Two equal rooms joined by three doors

The hard box 0 < x < 14, 0 < y < 9 has a thin hard wall at x = 7, open for 0 < y < 1, 2 < y < 4 and 5 < y < 6. Bound the lowest levels of the continuum −∇².

Bounds, including those on the lowest level's shift, are rounded outwards (lower ones down, upper ones up). Gaps and the shift come from the printed numbers.

Without the wall, the first levels are 277π²/15876 = 0.1722 and 130π²/3969 = 0.323267. With the doors shut, the first is 130π²/3969 = 0.323267. At energy E, the mode sin qy with q = mπ/9 has κ = √(q² − E), and with unit value at the wall and zero at both ends, its slope drops there by D = 2κ coth 7κ.

Weinstein's method lowers the levels by relaxing ψ = 0 on the wall to the single condition ∫gψ dy = 0. Take g = 3 on (1, 1.25), 3 on (1.25, 1.75), 9 on (1.75, 2), 12 on (4, 4.25), 5 on (4.25, 4.75), 10 on (4.75, 5), 10 on (6, 6.25) and 2 on (6.25, 9), so that G = ∫g sin qy dy = [3 cos(q) + 6 cos(7q/4) − 9 cos(2q) + 12 cos(4q) − 7 cos(17q/4) + 5 cos(19q/4) − 10 cos(5q) + 10 cos(6q) − 8 cos(25q/4) − 2 cos(9q)]/q. At E = 0.298:

m | κ | D | G | G²/D ≤
1 | 0.419706i | −4.0647 | 14.9043 | −54.65
2 | 0.4352 | 0.8743 | −1.9856 | 4.51
3 | 0.8937 | 1.787 | 0.788 | 0.35
4 | 1.285 | 2.570 | 2.265 | 2.00
5 | 1.658 | 3.316 | 6.5534 | 12.96
6 | 2.022 | 4.044 | −0.187 | 0.01
7 | 2.3817 | 4.763 | −6.522 | 8.94
8 | 2.7387 | 5.477 | −6.534 | 7.80
9 | 3.094 | 6.188 | 3.852 | 2.40
10 | 3.4477 | 6.895 | −0.371 | 0.02

The later terms add at most 13.96, for a total of at most −1.7. A negative total means that the constraint removes the one level below E, so λ₁ ≥ 0.298. From above, let ψ solve −∇²ψ = Eψ in each room. Across the doors it is piecewise linear, with 0 at the ends and 1 at 0.5, 5 at 2.5, 6 at 3, 6 at 3.5 and 4 at 5.5. Its transform is F = [4 sin(q/2) − 2 sin(q) − 10 sin(2q) + 8 sin(5q/2) + 2 sin(3q) + 12 sin(7q/2) − 12 sin(4q) − 8 sin(5q) + 16 sin(11q/2) − 8 sin(6q)]/q². At E = 0.306:

m | κ | D | F | F²D ≤
1 | 0.42913i | −6.194 | 9.275 | −532.8
2 | 0.4259 | 0.8562 | 5.814 | 29.0
3 | 0.8892 | 1.778 | −0.977 | 1.7
4 | 1.282 | 2.564 | −3.952 | 40.1
5 | 1.6553 | 3.311 | −5.096 | 86.0
6 | 2.020 | 4.040 | −0.790 | 2.6
7 | 2.380 | 4.760 | 5.699 | 154.6
8 | 2.737 | 5.474 | 3.692 | 74.7
9 | 3.0925 | 6.185 | −1.621 | 16.3
10 | 3.4465 | 6.893 | −0.648 | 2.9

The later terms add at most 103.4, for a total of at most −21.5. This has the sign of ∫|∇ψ|² − Eψ², so λ₁ ≤ 0.306. With several functions of each kind the sums become matrices, whose negative eigenvalues count the levels. The first row below starts afresh, with a constant g on each piece of wall and a single hat function in each door, and later rows subdivide these, most finely near the wall's tips. Levels that the first row already fixes to within 0.05% are left out.

functions g, ψ | λ₁ | λ₃ | λ₅ | λ₁'s gap/shift | time
3, 3 | 0.293 to 0.308 | 0.655 to 0.674 | 0.807 to 0.863 | 69% | 0.1 s
12, 10 | 0.2998 to 0.3033 | 0.6639 to 0.6678 | 0.831 to 0.845 | 16% | 0.2 s
24, 21 | 0.30105 to 0.30195 | 0.6654 to 0.6665 | 0.8363 to 0.8396 | 4.1% | 0.3 s
52, 48 | 0.301454 to 0.301530 | 0.6658 to 0.6660 | 0.8377 to 0.8381 | 0.35% | 0.6 s

The shift of λ₁ from the shut room is 0.02173 to 0.02182, and the table divides by the first. This shift is also the splitting from the lowest odd state, since that ignores the doors.